Bound states of a network with twelve attractive vertices and four leads

The wires are AB, FG, HK, KN of length 1; AC, BE, GI, KL, LM of length 2; BD, CF, CM, FH, HJ, IJ of length 3. Half-infinite leads start at B, E, I and M. A continuous ψ has the energy ∫ψ′² + Σαψ(vertex)², with α = −2 at A, B, E, F, G, H, I, J, K, L, M and N; α = 0 at C and D. Count the levels λ = −κ² below the continuum, and bound them.

Bounds on λ and κ are rounded outwards (lower ones down, upper ones up), and for the supersolution κ coth κℓ is rounded down and κ/sinh κℓ up. Percentages and factors come from the printed bounds, and are rounded up.

For given vertex values, named after the vertices, the least energy is approached with ψ linear on the wires and nearly constant on the leads:

−A²/2 − B²/6 + 7C²/6 + D²/3 − 3E²/2 − F²/3 − G²/2 − H²/3 − 7I²/6 − 4J²/3 + K²/2 − L² − 7M²/6 − N² − 2AB − AC − 2BD/3 − BE − 2CF/3 − 2CM/3 − 2FG − 2FH/3 − GI − 2HJ/3 − 2HK − 2IJ/3 − KL − 2KN − LM
= (1/3)(D − B)² − (3/2)(E + B/3)² − (1/3)(B + 3A)² + (5/2)(A − C/5)² − (N + K)² + (16/15)(C − 5F/16 − 5M/16)² − (1/2)(G + 2F + I)² − (2/3)(I − 3F/2 + J/2)² − (7/6)(J + 3F/7 + 2H/7)² + (367/112)(F − 64H/1101 − 35M/1101)² − (823/3303)(H + 3303K/823 + 20M/823)² + (9075/1646)(K − 823L/9075 + 8M/1815)² − (18973/18150)(L + 9035M/18973)² − (19676/18973)M².

With nine negative squares, there are exactly nine negative levels.

Cutting every wire at its midpoint lowers all levels, and forcing ψ = 0 at a vertex's neighbours raises the lowest. Either way, each attractive vertex is left at the centre of a star, whose κ solves one equation.

vertex | cut star | pinned star
A, G | κ[tanh(κ/2) + tanh(κ)] = 2, κ ≤ 1.362 | κ[coth(κ) + coth(2κ)] = 2, κ ≥ 0.742
B | κ[1 + tanh(κ/2) + tanh(κ) + tanh(3κ/2)] = 2, κ ≤ 0.725 | κ[1 + coth(κ) + coth(2κ) + coth(3κ)] = 2, κ ≥ 0.132
E | κ[1 + tanh(κ)] = 2, κ ≤ 1.109 | κ[1 + coth(2κ)] = 2, κ ≥ 0.98
F, H | κ[tanh(κ/2) + 2 tanh(3κ/2)] = 2, κ ≤ 0.915 | κ[coth(κ) + 2 coth(3κ)] = 2, κ ≥ 0.392
I, M | κ[1 + tanh(κ) + tanh(3κ/2)] = 2, κ ≤ 0.801 | κ[1 + coth(2κ) + coth(3κ)] = 2, κ ≥ 0.618
J | κ[2 tanh(3κ/2)] = 2, κ ≤ 1.082 | κ[2 coth(3κ)] = 2, κ ≥ 0.994
K | κ[2 tanh(κ/2) + tanh(κ)] = 2, κ ≤ 1.107 | unbound: Σ1/ℓ = 5/2 ≥ 2
L | κ[2 tanh(κ)] = 2, κ ≤ 1.2 | κ[2 coth(2κ)] = 2, κ ≥ 0.957
N | κ[tanh(κ/2)] = 2, κ ≤ 2.4 | κ[coth(κ)] = 2, κ ≥ 1.91

So −5.76 ≤ λ₁ ≤ −3.64.

For given vertex values, the least energy plus κ²∫ψ² is a quadratic form. Its matrix Q has the diagonal α + κ×(leads) + Σκ coth κℓ and the off-diagonals −κ/sinh κℓ. At κ = 2.01, (κ coth κℓ, κ/sinh κℓ) is (2.083, 0.549) for ℓ = 1; (2.011, 0.073) for ℓ = 2; (2.010, 0.010) for ℓ = 3. Rounded down and applied to (1, 1, 1, 1, 1, 1, 1, 1, 1, 1, 3, 1, 1, 20), Q gives

A: 2.094×1 − 0.549×1 − 0.073×1 = 1.472
B: 6.114×1 − 0.549×1 − 0.010×1 − 0.073×1 = 5.482
C: 6.031×1 − 0.073×1 − 0.010×(1 + 1) = 5.938
D: 2.010×1 − 0.010×1 = 2
E: 2.021×1 − 0.073×1 = 1.948
F: 4.103×1 − 0.010×(1 + 1) − 0.549×1 = 3.534
G: 2.094×1 − 0.549×1 − 0.073×1 = 1.472
H: 4.103×1 − 0.010×(1 + 1) − 0.549×3 = 2.436
I: 4.031×1 − 0.073×1 − 0.010×1 = 3.948
J: 2.020×1 − 0.010×(1 + 1) = 2
K: 4.177×3 − 0.549×(1 + 20) − 0.073×1 = 0.929
L: 2.022×1 − 0.073×(3 + 1) = 1.73
M: 4.031×1 − 0.010×1 − 0.073×1 = 3.948
N: 0.083×20 − 0.549×3 = 0.013

Such a positive vector with no negative row (a supersolution) makes Q positive semidefinite, so λ₁ ≥ −4.0401. In general Q has one negative pivot for each level below −κ². Take the pivots from A to N.

At κ = 2.001 they are 2.08, 5.93, 6.00, 2.00, 2.00, 4.08, 2.00, 4.08, 4.00, 2.00, 4.08, 2.00, 4.00, 0.00099, and at 2 the negative one is N's −2.5×10⁻⁵, so −4.0041 ≤ λ₁ ≤ −4.0000.
At κ = 1.092 they are 0.489, 1.28, 3.05, 1.09, 0.161, 1.56, 0.051, 1.52, 0.065, 0.049, 0.257, −0.0010, 87.9, 6.75, and at 1.091 the negative ones are I's −0.0090 and N's −1.1, so −1.1925 ≤ λ₂ ≤ −1.1902.
At κ = 1.038 they are 0.407, 0.750, 2.59, 1.03, 0.00014, 1.08, −0.250, 1.43, 1.43, 0.073, 1.21, 0.085, 0.140, −3.68, and at 1.037 the negative ones are E's −0.0041, G's −0.090 and N's −2.8, so −1.0775 ≤ λ₃ ≤ −1.0753.
At κ = 1.016 they are 0.374, 0.494, 2.14, 0.995, −0.139, 1.36, −0.153, 1.38, 1.56, 0.029, 1.07, 0.034, −1.05, 0.036, and at 1.015 the negative ones are E's −0.15, G's −0.16, M's −1.2 and N's −0.056, so −1.0323 ≤ λ₄ ≤ −1.0302.
At κ = 1.002 they are 0.353, 0.315, 1.45, 0.945, −0.460, 1.32, −0.193, 1.34, 1.43, 0.00049, −6.04, 0.091, 0.203, −0.647, and at 1.001 the negative ones are E's −0.52, G's −0.20, J's −0.0016, M's −0.37 and N's −0.65, so −1.0041 ≤ λ₅ ≤ −1.0020.
At κ = 0.939 they are 0.262, −0.722, 3.86, 0.957, 0.00098, 1.03, −0.466, 1.18, 1.05, −0.130, 0.947, −0.123, 1.44, −1.21, and at 0.938 the negative ones are B's −0.74, E's −0.0026, G's −0.36, J's −0.13, L's −0.13 and N's −1.2, so −0.8818 ≤ λ₆ ≤ −0.8798.
At κ = 0.639 they are −0.121, 8.42, 2.25, 0.661, −0.641, 0.451, −2.06, 0.462, 0.113, −0.975, −1.05, −0.365, 0.436, 0.0074, and at 0.638 the negative ones are A's −0.12, E's −0.64, G's −2.1, J's −0.98, K's −1.1, L's −0.37 and N's −0.012, so −0.4084 ≤ λ₇ ≤ −0.4070.
At κ = 0.556 they are −0.208, 5.28, 2.03, 0.585, −0.796, 0.272, −3.53, 0.285, −0.136, −0.806, −0.268, 0.0093, −22.9, 0.016, and at 0.555 the negative ones are A's −0.21, E's −0.80, G's −3.6, I's −0.14, J's −0.81, K's −0.31, L's −0.068 and N's −0.039, so −0.3092 ≤ λ₈ ≤ −0.3080.
At κ = 0.485 they are −0.275, 4.11, 1.85, 0.523, −0.927, 0.128, −7.49, 0.143, −0.376, −1.31, −2.09, −0.616, −0.051, 0.012, and at 0.484 the negative ones are A's −0.28, E's −0.93, G's −7.6, I's −0.38, J's −1.3, K's −2.1, L's −0.62, M's −0.055 and N's −0.033, so −0.23523 ≤ λ₉ ≤ −0.23425.

Against those upper bounds, κ² of the deepest cut stars overstates the binding energies by at most 44%, 56%, 73%, 40%, 23%, 40%, a factor of 2.9, a factor of 2.8 and a factor of 3.6, and the supersolution, with κ set just above the numerical ground state's, overstates the first by at most 1.1%.